The hyperfine ground state of a colour centre with 8 nuclei

A spin 1, S₁, has H = Σ A S₁·I (model values, MHz) with 1 × ¹⁴N (I = 1, A = 60), 3 × ¹³C (I = 1/2, A = 10), 1 × ¹³C (I = 1/2, A = 2) and 3 × ¹³C (I = 1/2, A = −3). Bound the lowest energy E₀.

Bounds are rounded outwards (lower ones down, upper ones up), term by term in the sums for δ. Errors come from the printed bounds.

E₀ is at least the sum of the minima of H's parts, and for spins a ≤ b a dot product lies between −a(b+1) and ab. Nucleus by nucleus, E₀ ≥ −60×1×(1 + 1) − 3×10×(1/2)×(1 + 1) − 2×(1/2)×(1 + 1) − 3×3×1×(1/2) = −156.5.

Call the groups' total spins S₂ to S₅. A star of bonds has no sign problem, so by Perron–Frobenius the ground state has each at its largest size, K = 1 for S₂, 3×1/2 = 3/2 for S₃, 1/2 for S₄ and 3×1/2 = 3/2 for S₅. Lieb–Mattis gives its total spin, S = |1 + 3/2 + 1/2 − 3/2 − 1| = 1/2. The collinear state gives E₀ ≤ −1×(60×1 + 10×3/2 + 2×1/2 + 3×3/2) = −80.5, and group by group E₀ ≥ −60×1×(1 + 1) − 10×1×(3/2 + 1) − 2×(1/2)×(1 + 1) − 3×1×(3/2) = −151.5.

Slice the couplings into nested layers, each with one coupling to a sum of spins S(…):
  50 S₁·S₂ ≥ −50×1×(1 + 1) = −100
  8 S₁·S(2,3) ≥ −8×1×(5/2 + 1) = −28
  2 S₁·S(2,3,4) ≥ −2×1×(3 + 1) = −8
  −3 S₁·S₅ ≥ −3×1×(3/2) = −4.5
So E₀ ≥ −140.5.

The negative couplings give at least −4.5, and the positive ones can be treated better. Split S₁ into 2 spins 1/2, and minimize each alone. For spin 1/2 and A > 0 the ground state has every group up and the central spin down, mixed with single flip-flops. Its energy is −ΣAK/2 − δ, where the secular equation reads δ = Σ A²K/(2ΣAK + 2δ − A). Here 2ΣAK = 152 and A²K = 60²×1 = 3600, 10²×3/2 = 150, 2²×1/2 = 2. The right side falls with δ, so upper and lower bounds alternate, starting from half the largest A:
  δ ≤ 30 gives δ ≥ 3600/152 + 150/202 + 2/210 ≥ 23.68 + 0.74 + 0.009 = 24.429
  δ ≥ 24.429 gives δ ≤ 3600/140.858 + 150/190.858 + 2/198.858 ≤ 25.56 + 0.79 + 0.02 = 26.37
  δ ≤ 26.37 gives δ ≥ 3600/144.74 + 150/194.74 + 2/202.74 ≥ 24.872 + 0.77 + 0.009 = 25.651
  δ ≥ 25.651 gives δ ≤ 3600/143.302 + 150/193.302 + 2/201.302 ≤ 25.122 + 0.776 + 0.01 = 25.908
So E₀ ≥ −4.5 − 2×(152/4 + 25.908) = −132.316.

From above, couple spins of sizes a and b to c (a ⊗ b → c), step by step. In a coupled state Sᵢ acts as gᵢS(X) (projection theorem), with g = 1 at first. Joining X to Y adds the energy G times the product S(X)·S(Y), where G = Σ A gᵢgⱼ over the bonds between them:
  Align S(3,4,5) to 7/2: g = 1/7 for spin 1/2 and 3/7 for spin 3/2.
  S₁ with S₂, 1 ⊗ 1 → 0: product (0 − 2 − 2)/2 = −2, G = 60, energy −120.
So E₀ ≤ −120, with S = 7/2 carried by S(3,4,5).

Diagonalizing 53 states certifies −127.06 ≤ E₀ ≤ −127.05 MHz. Measured from the upper end, and relative to the 46.55 that it gains below the collinear state, the errors are 63% for nuclei, 53% for groups, 29% for layers, 11% for δ and 15% for the coupled state. At total Sᶻ = 1/2, ⟨Sᶻ⟩ ≈ −0.152 for S₁, 0.161 for S₂, 0.580 for S₃, 0.363 for S₄ and −0.452 for S₅.